⁸⁴Mo in the p3/2–f5/2–p1/2–g9/2 shell model with a contact force

⁸⁴Mo is modelled as 14 protons and 14 neutrons outside an inert ⁵⁶Ni core, in the finite basis of the orbits 1p3/2, 0f5/2, 1p1/2 and 0g9/2 at ε = 0, 0.8, 1.1 and 3.5 MeV. They interact only through the contact force −C b³ δ(r₁ − r₂), for oscillator orbitals of length b, with C = 60 MeV. Bound the ground-state energy E, the lowest of 5.6×10⁹ levels.

After allowing for any numerical error, bounds are rounded outwards (lower ones down, upper ones up). Gaps come from the printed numbers, and each set of other percentages is rounded to sum to 100%, counting any unlisted rest.

Some diagonal elements of the interaction V, in MeV:
p1/2–p1/2, J = 0, 1: −1.08, −1.08
p1/2–g9/2, J = 4, 5: −0.76, −0.42 (T = 0) and 0, −0.35 (T = 1)
g9/2–g9/2, J = 0…9: −2.87, −1.48, −0.70, −0.64, −0.36, −0.52, −0.21, −0.57, −0.12, −1.04
Between J = 0 pairs in p3/2, f5/2, p1/2, g9/2, V ≈ [−2.16, −1.01, −1.53, −1.21; −1.01, −2.19, −0.71, −2.35; −1.53, −0.71, −1.08, −0.85; −1.21, −2.35, −0.85, −2.87].

Average over all determinants of protons (p3/2)⁴ (f5/2)⁶ (p1/2)² (g9/2)², neutrons (p3/2)⁴ (f5/2)⁶ (p1/2)² (g9/2)². Pair counts times means of the unrounded V, isospin 0 then 1, are 10·(−1.2965) + 18·(−0.7203) for p3/2–p3/2, 24·(−0.6161) + 72·(−0.2054) for p3/2–f5/2, 8·(−1.6206) + 24·(−0.5402) for p3/2–p1/2, 8·(−0.5729) + 24·(−0.1910) for p3/2–g9/2, 21·(−0.9381) + 45·(−0.4378) for f5/2–f5/2, 12·(−0.6161) + 36·(−0.2054) for f5/2–p1/2, 12·(−0.9120) + 36·(−0.3040) for f5/2–g9/2, 3·(−1.0804) + 3·(−1.0804) for p1/2–p1/2, 4·(−0.5729) + 12·(−0.1910) for p1/2–g9/2 and 2.2·(−0.7830) + 3.8·(−0.3190) for g9/2–g9/2. With Σε = 28, this centroid gives E ≤ −152.67.

H is the sum over 378 pairs of V + (ε₁ + ε₂)/27, whose lowest eigenvalues, with their (J, T), are at least −6.046 (0⁺, 1), −4.081 (1⁺, 0), −2.737 (2⁻, 0) and −2.268 (1⁺, 0). So E ≥ 378·(−6.046) ≥ −2285.39.

Minimizing ⟨H⟩ over two-body density matrices that obey necessary conditions gives a lower bound. Coupled to good angular momentum, the matrix has 133 entries. D, Q and G require ⟨O†O⟩ ≥ 0 for O = aa, a†a† and a†a, and T1 and T2 require ⟨O†O + OO†⟩ ≥ 0 for a†a†a† and a†a†a, in blocks labelled by the rank, parity and isospin of O. Where a row's optimum clearly violates a block not yet imposed, one is named.
conditions | blocks, largest size | E ≥ | gap | violated eigenvalue | time
D | 26, 6 | −2285.17 | 64326% | G(1⁺, 0): −19 | 50 ms
DQ | 52, 6 | −796.42 | 19349% | G(1⁺, 0): −5.2 | 0.2 s
DG | 58, 9 | −183.21 | 823% | Q(1⁺, 0): −0.31 | 0.2 s
DQG | 84, 9 | −177.89 | 662% | T2(3/2⁺, 1/2): −0.31 | 0.3 s
+T1 | 130, 34 | −177.77 | 658% | T2(9/2⁺, 1/2): −0.17 | 0.9 s
+T2 | 181, 102 | −168.80 | 387% | – | 9.6 s
From above, Hartree–Fock (0.3 s) gives −155.98. So −168.80 ≤ E ≤ −155.98 MeV, with the lower bound from the +T2 row, whose own certificate isn't printed. Gaps to that upper bound are shares of 3.31 MeV, the trial state's gain below the centroid, and include that state's own error.

In the trial state, the DQG certificate's squares make up its gap of 21.91 MeV (G 97%, Q 3%). Of its 32 G blocks, these matter most. Listed, from unrounded values, are the lowest eigenvalue at the DQ optimum, the MeV lost if the block is dropped, its squares' value in the trial state, and the main transitions in its leading square.
block | eigenvalue | loss | value | transitions
(0⁺, 1) | 2.08 | 31 | 0 | 37% g9/2→g9/2, 29% f5/2→f5/2, 23% p3/2→p3/2
(1⁺, 0) | −5.16 | 15 | 0.28 | 47% g9/2→g9/2, 27% p3/2→p3/2, 23% f5/2→f5/2
(1⁺, 1) | −1.47 | 11 | 0.35 | 34% g9/2→g9/2, 19% f5/2→f5/2, 14% p3/2→p3/2
(3⁺, 0) | −5.16 | 9.8 | 1.18 | 69% g9/2→g9/2, 18% f5/2→f5/2, 8% p3/2→p3/2
(2⁻, 1) | −1.47 | 7.1 | 4.21 | 81% g9/2→f5/2, 19% f5/2→g9/2
(2⁻, 0) | −5.15 | 4.0 | 1.72 | 75% g9/2→f5/2, 25% f5/2→g9/2
(3⁻, 0) | −5.15 | 3.5 | 2.63 | 69% g9/2→p3/2, 21% p3/2→g9/2, 7% f5/2→g9/2
(5⁺, 0) | −5.16 | 2.9 | 1.34 | 89% g9/2→g9/2, 11% f5/2→f5/2

The orbits' occupations (uncertified), and the number of pairs in the fullest J = 0 isotriplet, with I the total spin:
optimum | p3/2 | f5/2 | p1/2 | g9/2 | pairs | ⟨I²⟩
DQ | 5.23 | 7.58 | 2.55 | 12.65 | 120.82 | −3249.8
DQG | 6.57 | 9.37 | 3.14 | 8.92 | 5.61 | 0.4
+T1 | 6.56 | 9.35 | 3.14 | 8.96 | 5.63 | 0.3
+T2 | 7.59 | 10.27 | 3.70 | 6.44 | 4.49 | 8.6
Hartree–Fock | 8.00 | 12.00 | 4.00 | 4.00 | 3.00 | 18.0

With ⟨H⟩ ≤ −155.98 added, the last rung proves that the lowest state has, on average, 3.47 to 8.00 nucleons in p3/2, 5.11 to 12.00 in f5/2, 0.36 to 4.00 in p1/2 and 3.99 to 12.40 in g9/2.